Ising model on the square lattice, with J₁, J₂, J₅ and J₆

The infinite square lattice consists of the integer points (x, y), with metric R² = x² + y². Each site has a spin σ = ±1, and H = Σ J σᵢσⱼ, counting each pair once, with couplings labelled by symmetry class.

class | R² | example | pairs per site
1 | 1 | (0,0) to (1,0) | 2
2 | 2 | (0,0) to (1,1) | 2
5 | 8 | (0,0) to (2,2) | 2
6 | 9 | (0,0) to (3,0) | 2

Bound the ground-state energy per site, E₀, for (J₁, J₂, J₅, J₆) = (5, −5, 1, −4), (−5, −2, 3, 3), (3, 1, 1, −3) and (3, 3, 1, −1).

With spatial averages C = ⟨σᵢσⱼ⟩, the energy per site is E = 2J₁C₁ + 2J₂C₂ + 2J₅C₅ + 2J₆C₆. An inequality that holds in every state of a small cluster can be averaged over all the cluster's symmetry images. That makes it a linear constraint on these moments in any configuration, periodic or not. Below, a, b, c, … are the values on a cluster's sites, in order, and brackets give the classes of their pairs. Each step adds a constraint that the last optimum violates, and minimizes E again. The steps were picked from a wider search, with the final certificate known.

For (5, −5, 1, −4), E = 10C₁ − 10C₂ + 2C₅ − 8C₆. Term by term, E ≥ −30 at the moments (C₁, C₂, C₅, C₆) = (−1, 1, −1, 1).
On the straight row a (0,0), b (1,1), c (2,2) [ab, bc in class 2; ac in 5], ⟨(a−b+c)²⟩ = 3 − 4C₂ + 2C₅ ≥ 1, as the sum is odd, so L₁ = 1 − 2C₂ + C₅ ≥ 0. It was −2 at the last optimum; now linear programming gives E ≥ −26 at (−1, 1, 1, 1).
On the straight row a (2,0), b (−1,0), c (0,0), d (1,0) [bc, cd, da in 1; ab in 6], one of a = b, b ≠ c, c ≠ d, d ≠ a must fail. Their failure rates obey (1 − C₆)/2 + 3(1 + C₁)/2 ≥ 1, or L₂ = 2 + 3C₁ − C₆ ≥ 0. It was −2; now E ≥ −58/3 at (−1/3, 1, 1, 1).
On a (−1,0), b (2,0), c (1,1), d (0,0) [da in 1; bc, cd in 2; ab in 6], one of a = b, b = c, c = d, d ≠ a must fail. Their failure rates obey (1 − C₆)/2 + 2(1 − C₂)/2 + (1 + C₁)/2 ≥ 1, or L₃ = 2 + C₁ − 2C₂ − C₆ ≥ 0. It was −4/3; now E ≥ −46/3 at (−1/3, 1/3, −1/3, 1).
On a (2,1), b (3,0), c (0,0), d (0,3) [ab in 2; da in 5; bc, cd in 6], one of a = b, b = c, c = d, d ≠ a must fail. Their failure rates obey (1 − C₂)/2 + 2(1 − C₆)/2 + (1 + C₅)/2 ≥ 1, or L₄ = 2 − C₂ + C₅ − 2C₆ ≥ 0. It was −2/3; now E ≥ −102/7 at (−3/7, 3/7, −1/7, 5/7).
On (0,0), (1,0), (3,0) [ab in 1; bc in a further class 3, with R² = 4; ac in 6], (a+b−c)² ≥ 1 gives 1 + C₁ − C₆ − C₃ ≥ 0. On the centred square a (0,0), b (2,0), c (1,1), d (0,2), e (2,2) [ac, bc, cd, ce in 2; ab, ad, be, de in 3; ae, bd in 5], ⟨(a+b−c+d+e)²⟩ = 5 − 8C₂ + 4C₅ + 8C₃ ≥ 1, so 1 − 2C₂ + C₅ + 2C₃ ≥ 0. Adding these two with weights 2 and 1 cancels C₃ and leaves L₅ = 3 + 2C₁ − 2C₂ + C₅ − 2C₆ ≥ 0. It was −2/7; now E ≥ −14 at (−1/2, 1/2, 0, 1/2).
The certificate is E + 14 = L₂ + 3L₃ + 2L₅, in which no term is negative. From above, a search of periodic cells suggests σ = +1 only where x − y ≡ 0 mod 3 (3-site cell). Per cell 4 of 6, 2 of 6, 2 of 6 and 0 of 6 pairs are antiparallel, and the moments are (−1/3, 1/3, 1/3, 1), so E₀ = −14.
Relative to the ordering energy (a uniformly random configuration’s energy minus this one’s), 14, the gap went 114%, 86%, 38%, 9.5%, 4.1%, 0, and dropping one constraint reopens it to 14% (L₂), 21% (L₃) or 4.1% (L₅). The simpler choice of σ = −1 only where x + y ≡ 0 mod 2 (2-site √2×√2 cell) has moments (−1, 1, 1, −1), so the certificate's nonzero term is L₅ = 2, and it lies 2·2 = 4 above the lower bound.

For (−5, −2, 3, 3), E = −10C₁ − 4C₂ + 6C₅ + 6C₆. With L₁ to L₅, E ≥ −22 at (1, 0, −1, −1).
On (0,0), (1,0), (0,1) [ab, ac in 1; bc in 2], (b+c−a)² ≥ 1 gives L₆ = 1 − 2C₁ + C₂ ≥ 0. It was −1; now E ≥ −17 at (1/2, 0, −1, −1).
On the sites of L₄, one of a = b, b ≠ c, c ≠ d, d ≠ a must fail. Their failure rates obey (1 − C₂)/2 + 2(1 + C₆)/2 + (1 + C₅)/2 ≥ 1, or L₇ = 2 − C₂ + C₅ + 2C₆ ≥ 0. It was −1; now E ≥ −14 at (1, 1, 1, −1).
On the straight row a (2,0), b (1,0), c (0,0), d (−1,0) [ab, bc, cd in 1; da in 6], one of a = b, b = c, c = d, d ≠ a must fail. Their failure rates obey 3(1 − C₁)/2 + (1 + C₆)/2 ≥ 1, or L₈ = 2 − 3C₁ + C₆ ≥ 0. It was −2, but (1/2, 0, −1, −1/2) still reaches −14.
On a (1,2), b (0,2), c (2,0), d (−1,0) [ab in 1; bc, da in 5; cd in 6], one of a = b, b ≠ c, c ≠ d, d ≠ a must fail. Their failure rates obey (1 − C₁)/2 + 2(1 + C₅)/2 + (1 + C₆)/2 ≥ 1, or L₉ = 2 − C₁ + 2C₅ + C₆ ≥ 0. It was −1; now E ≥ −134/11 at (5/11, 3/11, −5/11, −7/11).
On (0,0), (3,1), (1,3) [bc in 5; ab, ac in a further class 7, with R² = 10], (a+b+c)² ≥ 1 gives 1 + C₅ + 2C₇ ≥ 0. On a (0,0), b (3,0), c (0,1), d (3,1), e (1,2) [ac, bd in 1; ce in 2; ae, de in a further class 4, with R² = 5; be in 5; ab, cd in 6; ad, bc in 7], ⟨(a+b−c−d+e)²⟩ = 5 − 4C₁ − 2C₂ + 2C₅ + 4C₆ − 4C₇ ≥ 1, so 2 − 2C₁ − C₂ + C₅ + 2C₆ − 2C₇ ≥ 0. Adding these two cancels C₇ and leaves L₁₀ = 3 − 2C₁ − C₂ + 2C₅ + 2C₆ ≥ 0. It was −4/11; now E ≥ −58/5 at (3/5, 1/5, −3/5, −1/5).
On a (0,−1), b (−1,0), c (0,0), d (1,0), e (2,0), f (0,1), g (0,2), add these lines, whose means follow the arrows:
  −(ac + bc + cd + cf + de + fg) → −6C₁
  ab + df → 2C₂
  2eg → 2C₅
  ag + be → 2C₆
  ae + bg − (dg + ef) → 0, in class 4
Over 2⁷ states the least sum is −4, so L₁₁ = 2 − 3C₁ + C₂ + C₅ + C₆ ≥ 0. It was −2/5; now E ≥ −34/3 at (1/2, 1/3, −1/3, −1/2).
The certificate is E + 34/3 = (4/3)L₁ + (4/3)L₈ + 2L₁₀ + (2/3)L₁₁. Take σ = −1 only where 2x − y ≡ 0, 1, 2, 3, 4, 5 mod 12 (12-site cell). Per cell 6 of 24, 8 of 24, 16 of 24 and 18 of 24 pairs are antiparallel, which matches the optimum, so E₀ = −34/3.
Relative to the ordering energy, 34/3, the gap went 94%, 50%, 24%, 24%, 7.5%, 2.4%, 0, and dropping one constraint reopens it to 15% (L₁), 24% (L₈), 3.9% (L₁₀) or 2.4% (L₁₁). For general couplings the multipliers are (4J₅ − 3J₁ − 4J₂ − 9J₆)/6 on L₁, (3J₆ − 3J₁ − 4J₂ − 8J₅)/6 on L₈, (J₁ + 3J₆)/2 on L₁₀ and (4J₂ + 8J₅ − 3J₁ − 9J₆)/6 on L₁₁. Varying J₂ alone, the proof holds for −3 ≤ J₂ ≤ 0.

For (3, 1, 1, −3), E = 6C₁ + 2C₂ + 2C₅ − 6C₆. With L₁ to L₁₁, E ≥ −12 at (−1/3, −1, −1, 1).
On the sites of L₆, (a+b+c)² ≥ 1 gives L₁₂ = 1 + 2C₁ + C₂ ≥ 0. It was −2/3; now E ≥ −10 at (0, −1, −1, 1).
On a (1,0), b (−2,0), c (0,2), d (2,0) [da in 1; bc, cd in 5; ab in 6], one of a = b, b ≠ c, c ≠ d, d ≠ a must fail. Their failure rates obey (1 − C₆)/2 + 2(1 + C₅)/2 + (1 + C₁)/2 ≥ 1, or L₁₃ = 2 + C₁ + 2C₅ − C₆ ≥ 0. It was −1; now E ≥ −28/3 at (−1/3, −1/3, −1/3, 1).
On a (0,−1), b (0,0), c (1,0), d (2,0), e (2,1), f (0,2) [ab, bc, cd, de in 1; ac, ce in 2; bd, bf in 3; ad, be, cf, ef in 4; ae, df in 5; af in 6], ⟨(2a+b+2c+d+e−f)²⟩ = 12 + 14C₁ + 12C₂ + 2C₅ − 4C₆, so L₁₄ = 6 + 7C₁ + 6C₂ + C₅ − 2C₆ ≥ 0. It was −2/3; now E ≥ −188/21 at (−1/3, −5/21, −5/21, 1).
On a (1,−1), b (0,0), c (1,0), d (2,0), e (−1,1), f (0,1), g (1,1), k (2,1), l (0,2), m (1,2), o (2,2), add:
  4(gk + gm) + bc + bf + cd + cg + dk + fg + fl + ko + lm + mo → 18C₁
  4km + bg + cf + ck + dg + fm + gl + go → 11C₂
  5ae + bo + dl → 7C₅
  −4(am + ek) → −8C₆
  bd + bl + cm + do + fk + lo − 3(ag + eg) → 0, in class 3
  bk + bm + cl + co + df + dm + fo + kl − 4(ak + em) → 0, in class 4
Over 2¹¹ states the least sum is −12, so L₁₅ = 12 + 18C₁ + 11C₂ + 7C₅ − 8C₆ ≥ 0. It was −44/7; now E ≥ −68/9 at (−1/3, 1/9, 1/9, 1).
The certificate is E + 68/9 = (2/3)L₂ + (4/9)L₄ + (2/9)L₁₅ + (8/3)(1 − C₆). Take σ = +1 only at (0,0), (2,0), (1,1), (2,2), with periods (3,0), (0,3) (9-site 3×3 cell). Per cell 12 of 18, 8 of 18, 8 of 18 and 0 of 18 pairs are antiparallel, which matches the optimum, so E₀ = −68/9.
Relative to the ordering energy, 68/9, the gap went 59%, 32%, 24%, 18%, 0, and dropping one constraint reopens it to 4.4% (L₂), 0.94% (L₄) or 18% (L₁₅). For general couplings the multipliers are (2J₁ − 2J₂ − 2J₅)/3 on L₂, (11J₅ − 7J₂)/9 on L₄, (J₂ + J₅)/9 on L₁₅ and (4J₂ − 2J₁ − 8J₅ − 6J₆)/3 on (1 − C₆). Varying J₆ alone, the proof holds for J₆ ≤ −5/3.

For (3, 3, 1, −1), E = 6C₁ + 6C₂ + 2C₅ − 2C₆. With L₁ to L₁₅, E ≥ −32/5 at (0, −1, −3/5, −2/5).
On the sites of L₁, (a+b+c)² ≥ 1 gives L₁₆ = 1 + 2C₂ + C₅ ≥ 0. It was −8/5; now E ≥ −38/7 at (−1/7, −5/7, 3/7, 4/7).
On the sites of L₁₅, add:
  8(gk + gm) + 2(bc + bf + cd + cg + dk + fg + fl + ko + lm + mo) → 36C₁
  9km + 2(bg + cf + ck + dg + fm + gl + go) + ab + be → 25C₂
  7ae + 2(bo + dl) → 11C₅
  −7(am + ek) → −14C₆
  2(bd + bl + cm + do + fk + lo) − 6(ag + eg) → 0, in class 3
  2(cl + co + df + dm + fo + kl) + bk + bm − 7(ak + em) → 0, in class 4
Over 2¹¹ states the least sum is −22, so L₁₇ = 22 + 36C₁ + 25C₂ + 11C₅ − 14C₆ ≥ 0. It was −30/7; now E ≥ −188/37 at (−1/37, −35/37, 33/37, 19/37).
On a (0,−1), b (1,−1), c (−1,0), d (0,0), e (1,0), f (2,0), g (−1,1), k (0,1), l (1,1), m (2,1), o (0,2), p (1,2), r (2,2), add:
  2(ab + ad + be + cd + cg + de + dk + ef + el + fm + gk + kl + ko + lm + lp + op) → 32C₁
  3(ac + fl + lo) + 2(ae + bd + bf + ck + dg + dl + ek + em + go + kp + lr + mp) → 33C₂
  3fo + 2(am + bg + cp + dr) → 11C₅
  −2(bp + gm) − 3(ao + cf) → −10C₆
  2(er + kr) − (af + al + cl + co) → 0, in class 4
Over 2¹³ states the least sum is −22, so L₁₈ = 22 + 32C₁ + 33C₂ + 11C₅ − 10C₆ ≥ 0. It was −200/37; now E ≥ −408/97 at (−13/97, −55/97, 1, 1).
On a (0,−1), b (2,−1), c (−1,0), d (0,0), e (1,0), f (2,0), g (3,0), k (0,1), l (1,1), m (2,1), o (−1,2), p (0,2), r (1,2), s (2,2), t (3,2), u (0,3), v (2,3), add:
  10(ad + bf + cd + fg + op + pu + st + sv) + 8(de + dk + ef + el + fm + kl + kp + lm + lr + ms + pr + rs) → 176C₁
  13(ac + bg + ou + tv) + 8(ae + be + ck + ek + em + gm + ko + kr + mr + mt + ru + rv) + 6(dl + fl + lp + ls) → 172C₂
  10(ds + fp) → 20C₅
  −13(ap + bs + cf + dg + du + fv + os + pt) → −104C₆
  8(ab + co + er + gt + km + uv) − 12(df + dp + fs + ps) → 0, in class 3
  5(al + bl + cl + gl + lo + lt + lu + lv) − 5(af + bd + cp + do + ft + gs + pv + su) → 0, in class 4
Over 2¹⁷ states the least sum is −152, so L₁₉ = 38 + 44C₁ + 43C₂ + 5C₅ − 26C₆ ≥ 0. It was −1288/97; now E ≥ −170/41 at (11/164, −33/82, −8/41, 143/164).
The certificate is E + 170/41 = (1/41)L₁₆ + (3/164)L₁₇ + (13/82)L₁₈ + (1/164)L₁₉. Take σ = −1 only where y ≡ 0 mod 2 (2-site cell). Per cell 2 of 4, 4 of 4, 0 of 4 and 2 of 4 pairs are antiparallel, and the moments are (0, −1, 1, 0), so −170/41 ≤ E₀ ≤ −4. The gap, (3/164)·8 = 6/41, comes from L₁₇ = 8. The search did not close it.
Relative to the ordering energy, 4, the gap went 60%, 36%, 27%, 5.2%, 3.7%, and dropping one constraint widens it to 3.8% (L₁₆), 4.1% (L₁₇), 18% (L₁₈) or 5.2% (L₁₉). The simpler choice of σ = +1 everywhere has moments (1, 1, 1, 1), so the certificate's nonzero terms are L₁₆ = 4, L₁₇ = 80, L₁₈ = 88 and L₁₉ = 104, and it lies (1/41)·4 + (3/164)·80 + (13/82)·88 + (1/164)·104 = 662/41 above the lower bound.

The searches whose results were kept took 2 s.